Electron capture from hydrogen (n = 4) into B⁴⁺ (n = 15)

An electron in ℝ³ has H = −½Δ − 5/r_A − 1/r_B in atomic units, with A and B fixed R apart. In ξ = (r_A+r_B)/R and η = (r_B−r_A)/R, the level 18wσ of BH⁵⁺ has axial angular momentum m = 0, no node in ξ and 17 nodes in η, and 19xσ has one more in η (the names are those of the united atom). How close do their energies E come for 130 ≤ R ≤ 200?

Bounds are rounded outwards (lower ones down, upper ones up). Percentages and the tables' bounds on the gap come from the printed numbers.

A's n = 15 parabolic state with n₁ = 0, n₂ = 14 has E ≈ −1/18 − 1/R − 63/R² − 4284/R³, and B's n = 4 state with n₂ = 3 has E ≈ −1/32 − 5/R − 90/R² − 1560/R³. To order 1/R these uncertified curves meet at 4/(7/288) = 165, and with all their terms at 167. Their combinations have 14 + 3 = 17 or 18 nodes in η.

With E = −2p²/R², 2r_Ar_B(H−E) is the sum of X = −∂(ξ²−1)∂ + p²(ξ²−1) − 6Rξ on ξ > 1 and Y = −∂(1−η²)∂ + p²(1−η²) − 4Rη on |η| < 1. Both levels use X's lowest eigenvalue α, with Y's 18th or 19th β. Those never coincide, so 18wσ and 19xσ can't cross. As α + β grows with p and vanishes at a level, the level is above a trial energy exactly when α + β > 0 there. On Laguerre and Legendre series, X and Y are diagonal plus a sum of squares. Dropping the squares beyond a cut gives exact floors under α and β, and zeroing the coefficients beyond it gives ceilings.
At R = 162.7 and p = 29.58, 18wσ has α ≤ −935.29 and β ≤ 935.02, so α + β ≤ −0.27, and 19xσ has α ≥ −935.3 and β ≥ 935.6, so α + β ≥ 0.3. In Y, 875.0(1−η²) − 650.8η crests at η = −0.37 with the value 996.0, 61.0 above 18wσ's β ≈ 935.0, so the electron has to tunnel from B to A.

At 162.7, cuts at N Laguerre and L Legendre terms give:
N | L | 18wσ | 19xσ | apart by at least | time
3 | 35 | [−0.108, −0.066] | [−0.092, −0.062] | overlap | 20 ms
3 | 38 | [−0.0840, −0.0660] | [−0.0742, −0.0645] | overlap | 30 ms
3 | 41 | [−0.0674, −0.0660] | [−0.0670, −0.0657] | overlap | 30 ms
4 | 45 | [−0.066157, −0.066138] | [−0.066066, −0.066052] | 0.000072 | 30 ms
4 | 49 | [−0.0661432, −0.0661422] | [−0.0660570, −0.0660560] | 0.0000852 | 40 ms
5 | 49 | [−0.0661424, −0.0661422] | [−0.0660562, −0.0660560] | 0.000086 | 30 ms

From 130 to 200 the two trade places. The last column has each one's probability (uncertified) of being on B's side of the crest in Y's potential.
R | 18wσ | 19xσ | gap ≤ | on B
130 | [−0.0767, −0.0766] | [−0.0720, −0.0719] | 0.0048 | 0.79, 0.21
161 | [−0.06654, −0.06653] | [−0.06631, −0.06630] | 0.00024 | 0.94, 0.06
162 | [−0.06630, −0.06629] | [−0.06617, −0.06616] | 0.00014 | 0.81, 0.18
162.7 | [−0.06614231, −0.06614230] | [−0.06605605, −0.06605604] | 8.63×10⁻⁵ | 0.44, 0.56
163.3 | [−0.06605, −0.06604] | [−0.06594, −0.06593] | 0.00012 | 0.13, 0.87
164 | [−0.06596, −0.06595] | [−0.06577, −0.06576] | 0.00020 | 0.04, 0.96
200 | [−0.0631, −0.0630] | [−0.0589, −0.0588] | 0.0043 | <0.01, >0.99

A table says nothing between its rows, but the product RE falls as R grows, by the virial theorem. So on a stretch [x, y] the gap is at least (y × 19xσ's floor at y − x × 18wσ's ceiling at x)/y. For instance,
on [188, 200], (188×0.0637 − 200×0.0589)/200 ≥ 0.000978;
on [179.3, 188], (179.3×0.0644 − 188×0.0608)/188 ≥ 0.000619;
on [173.7, 179.3], (173.7×0.0649 − 179.3×0.0625)/179.3 ≥ 0.000373;
on [162.77, 162.9], (162.77×0.066129 − 162.9×0.066017)/162.9 ≥ 5.92×10⁻⁵;
on [162.65, 162.77], (162.65×0.066151 − 162.77×0.066043)/162.77 ≥ 5.92×10⁻⁵;
on [162.52, 162.65], (162.52×0.066176 − 162.65×0.066066)/162.65 ≥ 5.71×10⁻⁵;
on [136, 146.4], (136×0.0744 − 146.4×0.0686)/146.4 ≥ 0.000514;
on [130, 136], (130×0.0766 − 136×0.0708)/136 ≥ 0.00242.
28 stretches prove a gap of at least 5.00×10⁻⁵, 51 stretches (2.2 s) prove 8.00×10⁻⁵, and 97 stretches (4.5 s) prove 8.50×10⁻⁵. So the least gap is in [8.50×10⁻⁵, 8.63×10⁻⁵], which fixes it to 1.5%; its top end is 0.28% of hydrogen's n = 4 binding energy.

The slopes of the two series differ by 4/R² + 54/R³ − 8172/R⁴ = 0.000151 at R = 163. With that, Landau–Zener theory (no bound) gives even odds of capture in one passage at the radial speed π(8.63×10⁻⁵)²/(2 ln 2 × 0.000151) = 0.00011.